A ladder of bounds on the lowest ¹A₁, ³A₁ and ³B₂ levels of LiH₅⁶⁺ (triangle with its midpoints, R = 1.5 bohr)

Two electrons move in the continuum around fixed nuclei: H(1), H(2) and H(3) form an equilateral triangle of side 2R, and Li, H(4) and H(5) are the midpoints of the sides opposite them, in that order, where R = 1.5. In atomic units Ĥ = h₁ + h₂ + 1/r₁₂, with h = −∇²/2 − 1/r_H(1) − 1/r_H(2) − 1/r_H(3) − 3/r_Li − 1/r_H(4) − 1/r_H(5). Energies omit the nuclear repulsion, 5·1/1.5 + 4·3/1.5 + 2·1/2.598 + 3/2.598 + 3·1/3 ≈ 14.258. The point group is C2v, with H(1) at (0, 0, 1.95), H(2) at (0, 1.50, −0.65), Li at (0, 0, −0.65) and H(4) at (0, −0.75, 0.65) and the others placed by symmetry. In each of the sectors ¹A₁ (totally symmetric), ³A₁ and ³B₂ (transforming like y), the levels are E₀ ≤ E₁ ≤ …, with each multiplet counted once. Enclose E₀.

Bounds are rounded outwards (lower ones and ρ down, upper ones up). Percentage gaps come from the printed numbers.

The simplest bound unites the centres. With the hydrogen-like g_A = −∇²/2 − 8/r_A, h = (1/8)g_H(1) + (1/8)g_H(2) + (1/8)g_H(3) + (3/8)g_Li + (1/8)g_H(4) + (1/8)g_H(5), so dropping the repulsion and filling each g's shells gives at least −64 for singlets (1s²) and −40 for triplets (1s 2s). The states of h below −1.48 are counted by the eigenvalues above 1 of its Birman–Schwinger kernel. Expanding that in 1710 Sturmians, with a bound on the rest, shows that eigenvalue number 29 is at most 0.979, so there are only 28: 12×a₁ + 7×b₂ + 6×b₁ + 3×a₂. Gaussian orbitals |i⟩ approximate those, and 3×b₁ + 6×a₁ + 3×b₂ + a₂ more allow for correlation. Bounds on their residuals prove h ≥ Σ eᵢ|i⟩⟨i| − 1.48(1 − P), where P projects on all 41. These are the main ones used below, with their radius about the centre of charge, their mean inverse distance from each kind of centre (which shows where they sit) and their e:

orbital | √⟨r²⟩ | ⟨1/r_H(1)⟩ | ⟨1/r_H(2)⟩ | ⟨1/r_Li⟩ | ⟨1/r_H(4)⟩ | e
1a₁ | 0.836 | 0.39 | 0.67 | 2.96 | 0.69 | −7.580
2a₁ | 1.21 | 0.69 | 0.54 | 0.91 | 1.11 | −4.758
1b₂ | 1.41 | 0.43 | 0.81 | 0.85 | 0.80 | −4.419
3a₁ | 1.8 | 0.39 | 0.85 | 0.86 | 0.55 | −3.675
4a₁ | 1.9 | 1.02 | 0.45 | 0.68 | 0.67 | −3.310
2b₂ | 1.7 | 0.53 | 0.63 | 0.65 | 0.88 | −3.232
5a₁ | 2.0 | 0.46 | 0.56 | 0.70 | 0.52 | −2.774
3b₂ | 2.4 | 0.35 | 0.58 | 0.61 | 0.52 | −2.473
4b₂ | 2.4 | 0.46 | 0.51 | 0.50 | 0.48 | −2.093

¹A₁ has 18·19/2 (a₁⊗a₁) + 10·11/2 (b₂⊗b₂) + 9·10/2 (b₁⊗b₁) + 4·5/2 (a₂⊗a₂) = 281 configurations. ³A₁ has 18·17/2 (a₁⊗a₁) + 10·9/2 (b₂⊗b₂) + 9·8/2 (b₁⊗b₁) + 4·3/2 (a₂⊗a₂) = 240 configurations. ³B₂ has 18·10 (a₁⊗b₂) + 9·4 (b₁⊗a₂) = 216 configurations. Without repulsion a configuration has its bare energy, the sum of its e. A state with an electron outside P is only known to lie above −7.580 − 1.48 = −9.060, a ceiling on every bound from these orbitals. Bazley's projection restores part of the repulsion: by Cauchy–Schwarz, 1/r₁₂ is at least the operator that is (Q r₁₂ Q)⁻¹ on a set Q of configurations and 0 elsewhere, so that replacement lowers every level.

Alone in Q, a configuration is lifted by 1/⟨r₁₂⟩, which is less than its true ⟨1/r₁₂⟩, while the others stay at their bare energies. The lowest few are:

sector | configuration | bare | ⟨r₁₂⟩ | bare + 1/⟨r₁₂⟩ | ⟨1/r₁₂⟩
¹A₁ | (1a₁)² | −7.580 − 7.580 = −15.160 | 0.7408 | −13.81 | 1.85
¹A₁ | 1a₁ 2a₁ | −7.580 − 4.758 = −12.338 | 1.490 | −11.67 | 0.910
¹A₁ | 1a₁ 3a₁ | −7.580 − 3.675 = −11.255 | 1.636 | −10.64 | 0.817
¹A₁ | 1a₁ 4a₁ | −7.580 − 3.310 = −10.890 | 2.023 | −10.40 | 0.704
³A₁ | 1a₁ 2a₁ | −7.580 − 4.758 = −12.338 | 1.600 | −11.71 | 0.718
³A₁ | 1a₁ 3a₁ | −7.580 − 3.675 = −11.255 | 1.677 | −10.66 | 0.684
³A₁ | 1a₁ 4a₁ | −7.580 − 3.310 = −10.890 | 2.078 | −10.41 | 0.608
³A₁ | 1a₁ 5a₁ | −7.580 − 2.774 = −10.354 | 1.960 | −9.84 | 0.603
³B₂ | 1a₁ 1b₂ | −7.580 − 4.419 = −11.999 | 1.513 | −11.34 | 0.765
³B₂ | 1a₁ 2b₂ | −7.580 − 3.232 = −10.812 | 1.839 | −10.27 | 0.625
³B₂ | 1a₁ 3b₂ | −7.580 − 2.473 = −10.053 | 2.312 | −9.62 | 0.552
³B₂ | 1a₁ 4b₂ | −7.580 − 2.093 = −9.673 | 2.416 | −9.26 | 0.488

With Q made of all configurations of the lowest orbitals (30 s in all), each sector's first two levels are bounded as follows:

orbitals | size of Q in ¹A₁ | E₀ ≥ | E₁ ≥ | size of Q in ³A₁ | E₀ ≥ | E₁ ≥ | size of Q in ³B₂ | E₀ ≥ | E₁ ≥
1 | 1 | −13.811 | −12.338 | 0 | −12.338 | −11.255 | 0 | −11.999 | −10.812
2 | 3 | −13.780 | −11.631 | 1 | −11.713 | −11.255 | 0 | −11.999 | −10.812
3 | 4 | −13.777 | −11.629 | 1 | −11.713 | −11.255 | 2 | −11.337 | −10.812
4 | 5 | −13.774 | −11.628 | 1 | −11.713 | −11.255 | 2 | −11.337 | −10.812
6 | 12 | −13.743 | −11.600 | 6 | −11.692 | −10.661 | 4 | −11.329 | −10.812
9 | 21 | −13.729 | −11.591 | 12 | −11.687 | −10.660 | 10 | −11.324 | −10.260
13 | 38 | −13.723 | −11.580 | 25 | −11.681 | −10.654 | 23 | −11.302 | −10.257
28 | 133 | −13.705 | −11.570 | 105 | −11.674 | −10.638 | 102 | −11.293 | −10.239
34 | 206 | −13.675 | −11.552 | 172 | −11.665 | −10.625 | 149 | −11.289 | −10.231
41 | 281 | −13.600 | −11.528 | 240 | −11.656 | −10.615 | 216 | −11.277 | −10.218

For a normalized ψ of K symmetrized correlated Gaussians, λ = ⟨Ĥ⟩ is an upper bound and r = (Ĥ − λ)ψ is the residual. If λ < ρ ≤ E₁, then (Ĥ − E₀)(Ĥ − ρ) ≥ 0, which gives Temple's E₀ ≥ λ − ‖r‖²/(ρ − λ). Even with half its kinetic energy, h is certified to stay above −14. So with T the electrons' kinetic energy and any s > 0, Ĥ + c ≥ (T + s)/2 for c = 28 + s/2. Dividing the product by Ĥ + c discounts the residual's short wavelengths, and gives the weighted bound E₀ ≥ λ − μ(ρ + c)/(ρ − λ) for a certified μ ≥ 2⟨r|(T + s)⁻¹|r⟩. Both norms are rounded up far enough to cover the rounding of λ.

¹A₁ has ρ = −11.528, s = 5 and c = 30.5:

K | λ | ‖r‖² | μ | Temple's bound | weighted bound | seconds
4 | −13.406 | 22.9 | 0.126 | −25.6 | −14.679 | 0.1
8 | −13.452 | 13.2 | 0.0353 | −20.32 | −13.801 | 0.2
16 | −13.4659 | 6.52 | 0.00830 | −16.84 | −13.5472 | 0.6
32 | −13.4692 | 3.89 | 0.00155 | −15.48 | −13.4844 | 1.6
64 | −13.46981 | 1.39 | 0.000201 | −14.186 | −13.47178 | 5.3
128 | −13.469883 | 0.542 | 2.22×10⁻⁵ | −13.749 | −13.470100 | 20
256 | −13.4698905 | 0.322 | 2.95×10⁻⁶ | −13.636 | −13.4699194 | 81

In the last row ρ − λ = 1.9418905, so the weighted bound subtracts 2.95×10⁻⁶·18.972/1.9418905 ≤ 0.0000289.

³A₁ has ρ = −10.615, s = 5 and c = 30.5:

K | λ | ‖r‖² | μ | Temple's bound | weighted bound | seconds
4 | −11.552 | 17.8 | 0.123 | −30.6 | −14.163 | 0.1
8 | −11.610 | 11.9 | 0.0586 | −23.6 | −12.782 | 0.2
16 | −11.636 | 7.06 | 0.0199 | −18.56 | −12.024 | 0.6
32 | −11.6449 | 3.94 | 0.00494 | −15.48 | −11.7403 | 1.6
64 | −11.6468 | 1.74 | 0.000734 | −13.34 | −11.6610 | 5.4
128 | −11.64710 | 0.748 | 0.000110 | −12.372 | −11.64922 | 19
256 | −11.647137 | 0.378 | 1.53×10⁻⁵ | −12.014 | −11.647432 | 73

In the last row ρ − λ = 1.032137, so the weighted bound subtracts 1.53×10⁻⁵·19.885/1.032137 ≤ 0.000295.

³B₂ has ρ = −10.218, s = 10 and c = 33:

K | λ | ‖r‖² | μ | Temple's bound | weighted bound | seconds
4 | −11.155 | 16.5 | 0.124 | −28.8 | −14.170 | 0.1
8 | −11.226 | 11.8 | 0.0554 | −23.0 | −12.479 | 0.2
16 | −11.253 | 6.54 | 0.0142 | −17.58 | −11.566 | 0.6
32 | −11.2598 | 3.58 | 0.00323 | −14.70 | −11.3305 | 1.7
64 | −11.2613 | 1.74 | 0.000528 | −12.93 | −11.2729 | 5.5
128 | −11.26154 | 0.563 | 8.35×10⁻⁵ | −11.802 | −11.26337 | 19
256 | −11.261577 | 0.352 | 1.27×10⁻⁵ | −11.599 | −11.261855 | 78

In the last row ρ − λ = 1.043577, so the weighted bound subtracts 1.27×10⁻⁵·22.782/1.043577 ≤ 0.000278.

Here are the lower bounds together. In brackets is each one's gap to the best upper bound, relative to the ionization energy (the ion's ground energy, from a separate trial function, less this level's upper bound: −7.579 + 13.469 = 5.890 for ¹A₁, −7.579 + 11.647 = 4.068 for ³A₁, −7.579 + 11.261 = 3.682 for ³B₂).

method | ¹A₁ | ³A₁ | ³B₂
united centres | −64 (858%) | −40 (697%) | −40 (781%)
bare | −15.160 (29%) | −12.338 (17%) | −11.999 (20%)
Bazley, one configuration | −13.811 (5.8%) | −11.713 (1.6%) | −11.339 (2.1%)
Bazley, 41 orbitals | −13.600 (2.2%) | −11.656 (0.22%) | −11.277 (0.42%)
Temple | −13.636 (2.8%) | −12.014 (9.0%) | −11.599 (9.2%)
weighted | −13.4699194 (0.00049%) | −11.647432 (0.0073%) | −11.261855 (0.0076%)
E₀ ∈ | [−13.4699194, −13.4698905] | [−11.647432, −11.647137] | [−11.261855, −11.261577]

³A₁ − ¹A₁ is in [1.8224585, 1.8227824], and the first row whose bound on ³A₁ proves that order is "bare". ³B₂ − ¹A₁ is in [2.2080355, 2.2083424], and the first row whose bound on ³B₂ proves that order is "bare". Adding at least 14.257 for the centres puts ¹A₁ above 0.787, at least 8.009 above separated ground-state Li⁺ + H⁺ + H⁺ + H⁺ + H⁺ + H⁺ (at most −(3 − 5/16)² ≤ −7.222, by a screened 1s² trial function). Adding at least 14.257 for the centres puts ³A₁ above 2.609, at least 7.609 above separated ground-state Li²⁺ + H + H⁺ + H⁺ + H⁺ + H⁺ (−9/2 − 1/2 = −5). The lowest triplet is ³A₁, as the same methods give ³B₂ ≥ −11.261855, ³B₁ ≥ −10.586 and ³A₂ ≥ −9.683. The last trial functions have these means, which are not bounds (Σ runs over the electrons, and equivalent centres are averaged):

state | kinetic energy | r₁₂ | 1/r₁₂ | Σ1/r_H(1) | Σ1/r_H(2) | Σ1/r_Li | Σ1/r_H(4)
¹A₁ | 7.109 | 0.887 | 1.527 | 0.802 | 1.338 | 5.266 | 1.415
³A₁ | 6.097 | 1.72 | 0.661 | 1.140 | 1.183 | 3.776 | 1.785
³B₂ | 5.860 | 1.63 | 0.704 | 0.830 | 1.460 | 3.696 | 1.495